Pairing of 12 active nucleons in orbits of a spherical Nilsson potential: quasi-spin bounds

Above a frozen core, the model keeps four levels (2s1/2, 0h9/2, 0i13/2, 1f7/2) at ε = 0, 4, 4.8, 4.9 MeV, with room for Ω = 1, 5, 7, 4 time-reversed pairs. All 12 nucleons are paired (seniority 0). With p_j pairs in level j, and S₊ = Σ S_j₊ creating a pair in any state,
H = 8 p₂ + 9.6 p₃ + 9.8 p₄ − G S₊S₋, G = 0.8 MeV.
Bound the lowest energy E in this sector.

Bounds are rounded outwards (lower ones down, upper ones up), and the terms that go into them to the safe side. Gaps come from the printed numbers, unless stated otherwise.

The levels are quasi-spins 1/2, 5/2, 7/2, 2, with S_j₊S_j₋ = p_j(Ω_j − p_j + 1). The Fermi sea p = (1, 5, 0, 0) gives E ≤ 40 − 0.8·(1·1 + 5·1) = 35.2. The total quasi-spin is ≤ 17/2, so its Casimir gives S₊S₋ ≤ 6·12 = 72 and E ≥ 40 − 0.8·72 = −17.6. The state φ that attains 72 fills each level to 6/17, and has energy (6/17)·146.4 − 57.6 ≤ −5.9.

Pair vibrations (RPA). Close the lowest two levels, with six pairs and energy 40. Let b = S_j₋/√Ω_j above and S_j₊/√Ω_j below. Then b†b is at most the number of excitations and [b, b†] ≤ 1, so Bogoliubov's sum of squares for true bosons, if stable, still bounds H from below. Give the bosons the coupling 0.053, and bound the other 0.747 of G by the Casimir. The modes solve
1/z + 5/(z − 8) + 7/(9.6 − z) + 4/(9.8 − z) = 1/0.053.
At z = 8.59 the left side is at most 0.12 + 8.48 + 6.94 + 3.31 < 1/0.053, so this chemical potential is stable, and the roots below that are ≤ 0.06 and 8.59. Their shifts from the closed levels give the zero-point energy, so E ≥ 40 − (0.06 − 0) − (8.59 − 8) − 0.747·72 ≥ −14.5.

Schur complement. The state φ draws 6 of 17 places without replacement, so its energy variance is (6·11/16)·[1349.28/17 − (146.4/17)²] ≤ 21.48. Orthogonal to φ the quasi-spin is ≤ 15/2, so S₊S₋ ≤ 5·11 and H ≥ 40 − 0.8·55 = −4. With φ's energy rounded down, the lower root of (−5.93 − E)(−4 − E) = 21.48 gives E ≥ −9.70.

Two-level pieces. Write H as a sum of three pieces, each with one step of the spectrum and a share of G, so that E is at least the sum of their minima. With q pairs above level k, a piece is tridiagonal in q, for two quasi-spins that Perron–Frobenius makes maximal.
k | piece | quasi-spins | q | lowest ≥
1 | 8 q − 0.544 S₊S₋ | 1/2, 8 | 5 to 6 | 4.308
2 | 1.6 q − 0.232 S₊S₋ | 3, 11/2 | 0 to 6 | −11.125
3 | 0.2 q − 0.024 S₊S₋ | 13/2, 2 | 0 to 4 | −1.512
Piece 1 has diagonal (6.816, 12.096) and off-diagonal −0.544·(√66). Shifted by −4.308, its pivots are 2.51, 0.00021 > 0.
Piece 2 has diagonal (−1.392, −3.272, −4.224, −4.248, −3.344, −1.512, 1.248) and off-diagonal −0.232·(√66, √200, 18, √384, √350, √216). Shifted by 11.125, its pivots are 9.73, 7.49, 5.46, 3.69, 2.17, 0.941, 0.014 > 0.
Piece 3 has diagonal (−1.152, −0.976, −0.704, −0.336, 0.128) and off-diagonal −0.024·(√192, √270, √240, √132). Shifted by 1.512, its pivots are 0.360, 0.229, 0.128, 0.0984, 0.87 > 0.
Summing all three, E ≥ −8.33.

Barta. No off-diagonal element of H is positive, so E is at least the least local energy Hψ/ψ of any ψ > 0. With the amplitude Π x_j^p_j on each placement of the 6 pairs, Hψ/ψ = Σ 2ε_j p_j − G[6 + (Σ p_j/x_j)(Σ (Ω_j − p_j) x_j)]. For x = 1, 0.56, 0.495, 0.488, the five lowest of the 44 fillings p and the highest are
(0, 0, 2, 4): 58.4 − 0.8·(6 + 12.2372·6.275) ≥ −7.831
(1, 5, 0, 0): 40 − 0.8·(6 + 9.9286·5.417) ≥ −7.827
(0, 0, 3, 3): 58.2 − 0.8·(6 + 12.2082·6.268) ≥ −7.817
(0, 0, 4, 2): 58 − 0.8·(6 + 12.1792·6.261) ≥ −7.804
(1, 0, 5, 0): 48 − 0.8·(6 + 11.10102·5.742) ≥ −7.794
(0, 5, 0, 1): 49.8 − 0.8·(6 + 10.9778·5.929) ≥ −7.070
So E ≥ −7.831.

The projected BCS state (S₁₊ + 0.55 S₂₊ + 0.48 S₃₊ + 0.48 S₄₊)⁶|0⟩/6! has a squared norm of about 6.53, the t⁶ coefficient of (1 + t) (1 + 0.3025 t)⁵ (1 + 0.2304 t)⁷ (1 + 0.2304 t)⁴. It has ⟨p⟩ ≈ 0.684, 1.89, 2.18, 1.25 and, from unrounded values, Σ 2ε_j⟨p_j⟩ ≤ 48.2623 and ⟨S₊S₋⟩ ≥ 69.8698, so E ≤ 48.2623 − 0.8·69.8698 ≤ −7.633. Barta's least and greatest local energies Hψ/ψ for a converged ψ > 0 (44 components, 10 ms) give −7.638 ≤ E ≤ −7.637, with ⟨p⟩ ≈ 0.684, 1.87, 2.21, 1.24. That upper bound is a gain of 42.837 MeV on the sea, of which this projected state misses 0.0093%.

The column G = 0.8 gives the gap from each lower bound above to −7.637, as a share of that gain. The other two use their own gains, and retuned, unrounded bounds.
method | G = 0.2 | G = 0.8 | G = 3.2 | time
Casimir | 110% | 23% | 5.6% | <1 ms
bosons | 59% | 16% | 4.0% | 60 ms
Schur | 89% | 4.8% | 0.043% | <1 ms
two-level pieces | 17% | 1.6% | 0.089% | 30 ms
Barta | 6.5% | 0.45% | 0.028% | 20 ms